Anticommutation bounds for the Kitaev–Ising model on a 16-site fragment of the honeycomb lattice

With Pauli matrices X, Y, Z on 16 sites, H is the sum of
−ZᵢZⱼ + 2XᵢXⱼ on i–j = 1–3, 2–5, 4–7, 6–8, 9–12, 10–11, 14–15
−ZᵢZⱼ + 2YᵢYⱼ on i–j = 3–6, 7–9, 8–11, 10–13, 14–16
ZᵢZⱼ on i–j = 3–4, 5–6, 8–9, 11–14, 12–15
Bound its lowest eigenvalue E₀.

Bounds, including those on the stars' eigenvalues, are rounded outwards (lower ones down, upper ones up). Percentages come from the printed bounds.

The 29 terms alone give E₀ ≥ −17×1 − 12×2 = −41. If strings P anticommute in pairs, (Σ cP)² = Σ c². Split H into such groups, and add up their minima:
  2X₁X₃ + 2Y₃Y₆ + Z₃Z₄ ≥ −3
  2X₂X₅ + Z₅Z₆ ≥ −√5
  −Z₄Z₇ + 2Y₇Y₉ ≥ −√5
  2X₄X₇ − Z₇Z₉ ≥ −√5
  2X₆X₈ + 2Y₈Y₁₁ + Z₈Z₉ ≥ −3
  2X₉X₁₂ + Z₁₂Z₁₅ ≥ −√5
  −Z₁₀Z₁₁ + 2Y₁₀Y₁₃ ≥ −√5
  2X₁₀X₁₁ − Z₁₀Z₁₃ ≥ −√5
  2X₁₄X₁₅ + 2Y₁₄Y₁₆ + Z₁₁Z₁₄ ≥ −3
  the 8 terms left, one by one, ≥ −8
So E₀ ≥ −8×1 − 3×3 − 6×√5 ≥ −30.417.

Halving some terms between two groups does better:
  −Z₁Z₃ + Y₃Y₆ ≥ −√2
  X₁X₃ − Z₃Z₆ ≥ −√2
  X₁X₃ + Y₃Y₆ + Z₃Z₄ ≥ −√3
  −Z₂Z₅ ≥ −1
  2X₂X₅ + Z₅Z₆ ≥ −√5
  −Z₄Z₇ + Y₇Y₉ ≥ −√2
  2X₄X₇ − Z₇Z₉ ≥ −√5
  −Z₆Z₈ + Y₈Y₁₁ ≥ −√2
  X₆X₈ − Z₈Z₁₁ ≥ −√2
  X₆X₈ + Y₈Y₁₁ + Z₈Z₉ ≥ −√3
  −Z₉Z₁₂ + Y₇Y₉ ≥ −√2
  2X₉X₁₂ + Z₁₂Z₁₅ ≥ −√5
  −Z₁₀Z₁₁ + Y₁₀Y₁₃ ≥ −√2
  X₁₀X₁₁ − Z₁₀Z₁₃ ≥ −√2
  X₁₀X₁₁ + Y₁₀Y₁₃ ≥ −√2
  −Z₁₄Z₁₅ + Y₁₄Y₁₆ ≥ −√2
  X₁₄X₁₅ − Z₁₄Z₁₆ ≥ −√2
  X₁₄X₁₅ + Y₁₄Y₁₆ + Z₁₁Z₁₄ ≥ −√3
So E₀ ≥ −11×√2 − 3×√3 − 1 − 3×√5 ≥ −28.461.

Or split H into stars, each with half of each of one site's bonds. Their lowest eigenvalues are at least −1.5 for {1,2,13,16}, −2.233 for {3,6,8,9,11,14}, −1.619 for {4,5,12,15} and −2.001 for {7,10}, so E₀ ≥ −29.876.

From above, take a stabilizer state with Z₁Z₃ = Z₂Z₅ = Z₄Z₇ = Z₉Z₁₂ = Z₁₄Z₁₅ = Z₈Z₁₁ = Z₁₀Z₁₃ = +1 and X₁X₃ = X₂X₅ = X₄X₇ = X₉X₁₂ = X₁₄X₁₅ = Y₈Y₁₁ = Y₁₀Y₁₃ = −1. The other 15 terms average 0, as each anticommutes with one of these (Z₆Z₈ with Y₈Y₁₁, X₆X₈ with Z₈Z₁₁, Z₁₀Z₁₁ with Y₈Y₁₁, X₁₀X₁₁ with Z₈Z₁₁, Z₃Z₆ with X₁X₃, Y₃Y₆ with Z₁Z₃, Z₇Z₉ with X₄X₇, Y₇Y₉ with Z₄Z₇, …). So E₀ ≤ −7×2 − 7×1 = −21.

A Lanczos vector on 65,536 states certifies E₀ ≤ −25.58373. Relative to that upper bound, the groups are 11% off, the stars 17% and the stabilizer state 18%. A moment bound minimizes ⟨H⟩ requiring only ⟨O†O⟩ ≥ 0, for O in the span of 1 and:
  the 48 single Paulis (182 moments after symmetry): E₀ ≥ −40.174, 57% off
  the 29 terms, knowing only which anticommute (Lovász): E₀ ≥ −28.161, 10% off
  the terms, with their true products (395 moments): E₀ ≥ −28.161, 10% off
  + all strings on a site or bond (1282 moments, 0.8 s): E₀ ≥ −26.190, 2.4% off
  + products of touching terms (2728 moments, 5 s): E₀ ≥ −25.836, 0.99% off

Uncertified means of each type of term:
term | Lovász | last relaxation | a ground state
ZZ on 1–3, 2–5, 4–7, … | 0.814 | 0.773 | 0.801
XX | −0.732 | −0.711 | −0.742
ZZ on 3–6, 7–9, 8–11, … | 0.708 | 0.618 | 0.562
YY | −0.631 | −0.577 | −0.548
ZZ on 3–4, 5–6, 8–9, … | −0.472 | −0.322 | −0.259